Adsorbed layer on the Lieb lattice, with V₁, V₂, W, ε_A and ε_B

The infinite Lieb lattice consists of the integer points (x, y) with no odd coordinate (type A) or one (type B), with metric R² = x² + y². Each site has an occupation n = 0 or 1, and H = Σ V nᵢnⱼ + Σ W nᵢnⱼnₖ, counting each pair once, with couplings labelled by symmetry class. A particle also costs ε_A on type A and ε_B on type B. The particles model adatoms on the top (A) and bridge (B) sites of an fcc(100) face, ignoring any lower symmetry of the substrate. W acts on every image of the straight row (0,0), (1,0), (2,0) (2/3 per site).

class | R² | example | pairs per site
1 | 1 | (0,0) to (1,0), A–B | 4/3
2 | 2 | (1,0) to (0,1), B–B | 4/3

Bound the least energy per site E₀ at each coverage θ from 0 to 1, for (V₁, V₂, W, ε_A, ε_B) = (20, 5, 6, 0, 9), (3, 1, 1, 2, 0), (10, 9, 4, 0, 10), (5, 2, 1, 0, 3) and (5, −4, 1, 0, 5).

With spatial averages θ = ⟨n⟩, P = ⟨nᵢnⱼ⟩ and T = ⟨nᵢnⱼnₖ⟩, the energy per site is E = (4/3)V₁P₁ + (4/3)V₂P₂ + (2/3)WT + (1/3)ε_A θ_A + (2/3)ε_B θ_B. An inequality that holds in every state of a small cluster can be averaged over all the cluster's symmetry images. That makes it a linear constraint on these moments in any configuration, periodic or not. Below, a, b, c, … are the values on a cluster's sites, in order, and brackets give the classes of their pairs. Coexisting domains of two structures attain the chord between their points (θ, E). Kanamori's method proves a chord to be E₀ by writing E minus the chord as a sum of nonnegative terms. Overall θ = (θ_A + 2θ_B)/3.

For (20, 5, 6, 0, 9), E = 6θ_B + (80/3)P₁ + (20/3)P₂ + 4T. A search of periodic cells suggests these structures, with moments (θ_A, θ_B, P₁, P₂, T):
I: the empty lattice; (0, 0, 0, 0, 0); θ = 0, E = 0
II: particles on type A and vacancies on type B; (1, 0, 0, 0, 0); θ = 1/3, E = 0
III: vacancies on type A and particles on type B; (0, 1, 0, 1, 0); θ = 2/3, E = 38/3
IV: vacancies only where x + y ≡ 0 mod 4 (6-site √2×√2 cell); (1/2, 1, 1/2, 1, 0); θ = 5/6, E = 26
V: the full lattice; (1, 1, 1, 1, 1); θ = 1, E = 130/3

Chord I–II is exact, as E = 6θ_B + (80/3)P₁ + (20/3)P₂ + 4T ≥ 0.
On the pair a (0,0), b (1,0) [types AB; in class 1], L₁ = ⟨(1−a)(1−b)⟩ = 1 − θ_A − θ_B + P₁ ≥ 0.
On the right triangle a (0,0), b (1,0), c (0,1) [types ABB; ab, ac in class 1; bc in 2], the integer N = a+b+c has ⟨N⟩ = θ_A + 2θ_B and ⟨N²⟩ = θ_A + 2θ_B + 4P₁ + 2P₂, so (N−1)(N−2) ≥ 0 gives L₂ = 1 − θ_A − 2θ_B + 2P₁ + P₂ ≥ 0.
Chord II–III is exact, as E − (38θ − 38/3) = 6L₁ + (20/3)L₂ + (22/3)P₁ + 4T ≥ 0.
On (1,0), (0,1) [types BB; in class 2], L₃ = ⟨(1−a)(1−b)⟩ = 1 − 2θ_B + P₂ ≥ 0.
Chord III–IV is exact, as E − (80θ − 122/3) = (80/3)L₁ + (20/3)L₃ + (22/3)(1 − θ_B) + 4T ≥ 0.
On (0,0), (1,0), (2,0) [types ABA; ab, bc in class 1; abc in T], L₄ = ⟨b(1−a)(1−c)⟩ = θ_B − 2P₁ + T ≥ 0.
Chord IV–V is exact, as E − (104θ − 182/3) = (104/3)L₁ + (20/3)L₃ + 4L₄ + (58/3)(1 − θ_B) ≥ 0.

So at chemical potential μ the ground state has θ = 1/3 for 0 < μ < 38, θ = 2/3 for 38 < μ < 80 and θ = 5/6 for 80 < μ < 104. A linear program at fixed θ also bounds E₀, starting from the range that the one-site moments leave each term alone (Fréchet's inequalities). At the θ of II, III and IV these already give E₀ ≥ 0, 38/3 and 26, which they attain. The L add nothing there.

For (3, 1, 1, 2, 0), E = (2/3)θ_A + 4P₁ + (4/3)P₂ + (2/3)T. The candidates are:
I: θ = 0, E = 0
VI: particles only where y ≡ 1 mod 2 (3-site cell); (0, 1/2, 0, 0, 0); θ = 1/3, E = 0
III: θ = 2/3, E = 4/3
IV: θ = 5/6, E = 11/3
V: θ = 1, E = 20/3

Chord I–VI is exact, as E = (2/3)θ_A + 4P₁ + (4/3)P₂ + (2/3)T ≥ 0.
Chord VI–III is exact, as E − (4θ − 4/3) = (2/3)L₂ + (2/3)L₃ + (8/3)P₁ + (2/3)T ≥ 0.
Chord III–IV is exact, as E − (14θ − 8) = 4L₁ + (4/3)L₃ + (8/3)(1 − θ_B) + (2/3)T ≥ 0.
Chord IV–V is exact, as E − (18θ − 34/3) = (16/3)L₁ + (4/3)L₃ + (2/3)L₄ + (14/3)(1 − θ_B) ≥ 0.
So θ = 1/3 for 0 < μ < 4, θ = 2/3 for 4 < μ < 14 and θ = 5/6 for 14 < μ < 18.

For (10, 9, 4, 0, 10), E = (20/3)θ_B + (40/3)P₁ + 12P₂ + (8/3)T. The candidates are:
I: θ = 0, E = 0
II: θ = 1/3, E = 0
VII: vacancies only where x ≡ 1 mod 2 (3-site cell); (1, 1/2, 1/2, 0, 1/2); θ = 2/3, E = 34/3
V: θ = 1, E = 104/3

Chord I–II is exact, as E = (20/3)θ_B + (40/3)P₁ + 12P₂ + (8/3)T ≥ 0.
Chord II–VII is exact, as E − (34θ − 34/3) = 4L₁ + (22/3)L₂ + (8/3)L₄ + (14/3)P₂ ≥ 0.
Chord VII–V is exact, as E − (70θ − 106/3) = (56/3)L₁ + 12L₃ + (8/3)L₄ + (14/3)(1 − θ_A) ≥ 0.
So θ = 1/3 for 0 < μ < 34 and θ = 2/3 for 34 < μ < 70.

For (5, 2, 1, 0, 3), E = 2θ_B + (20/3)P₁ + (8/3)P₂ + (2/3)T. The candidates are:
I: θ = 0, E = 0
II: θ = 1/3, E = 0
VIII: vacancies only at (0,0), (2,1), (1,2), (3,2), (2,3), with periods (4,0), (0,4) (12-site 2×2 cell); (3/4, 1/2, 1/4, 1/4, 0); θ = 7/12, E = 10/3
IX: vacancies only where 2x + y ≡ 0 mod 4 (6-site cell); (1/2, 3/4, 1/4, 1/2, 0); θ = 2/3, E = 9/2
IV: θ = 5/6, E = 8
V: θ = 1, E = 12

Chord I–II is exact, as E = 2θ_B + (20/3)P₁ + (8/3)P₂ + (2/3)T ≥ 0.
Chord II–VIII is exact, as E − ((40/3)θ − 40/9) = (16/9)L₁ + (8/3)L₂ + (2/9)L₄ + (4/9)T ≥ 0.
On a (0,0), b (1,0), c (2,0), d (0,1), e (2,1), f (0,2) [types ABABBA], add these lines, whose means follow the arrows:
  −a − 2c → −3θ_A
  −e − 2(b + d) → −5θ_B
  ce → P₁
  bd + be → 2P₂
  cd − ef → 0, in a further class 4, with R² = 5
  abc + adf → 2T
Over 2⁶ states the least sum is −4, so L₅ = 4 − 3θ_A − 5θ_B + P₁ + 2P₂ + 2T ≥ 0.
Chord VIII–IX is exact, as E − (14θ − 29/6) = (11/6)L₁ + (7/3)L₂ + (1/6)L₅ + (1/3)T ≥ 0.
Chord IX–IV is exact, as E − (21θ − 19/2) = (13/2)L₁ + (7/3)L₃ + (1/6)L₅ + (1/3)T ≥ 0.
Chord IV–V is exact, as E − (24θ − 12) = 8L₁ + (8/3)L₃ + (2/3)L₄ + (4/3)(1 − θ_B) ≥ 0.
So θ = 1/3 for 0 < μ < 40/3, θ = 7/12 for 40/3 < μ < 14, θ = 2/3 for 14 < μ < 21 and θ = 5/6 for 21 < μ < 24.

For (5, −4, 1, 0, 5), E = (10/3)θ_B + (20/3)P₁ − (16/3)P₂ + (2/3)T. The candidates are:
I: θ = 0, E = 0
III: θ = 2/3, E = −2
IV: θ = 5/6, E = 4/3
V: θ = 1, E = 16/3

On the sites of L₃, L₆ = ⟨b(1−a)⟩ = θ_B − P₂ ≥ 0.
Chord I–III is exact, as E + 3θ = (16/3)L₆ + θ_A + (20/3)P₁ + (2/3)T ≥ 0.
Chord III–IV is exact, as E − (20θ − 46/3) = (20/3)L₁ + (10/3)(1 − θ_B) + (16/3)(1 − P₂) + (2/3)T ≥ 0.
Chord IV–V is exact, as E − (24θ − 56/3) = 8L₁ + (2/3)L₄ + (16/3)(1 − θ_B) + (16/3)(1 − P₂) ≥ 0.
So θ = 2/3 for −3 < μ < 20 and θ = 5/6 for 20 < μ < 24.

The searches whose results were kept took 0.3 s.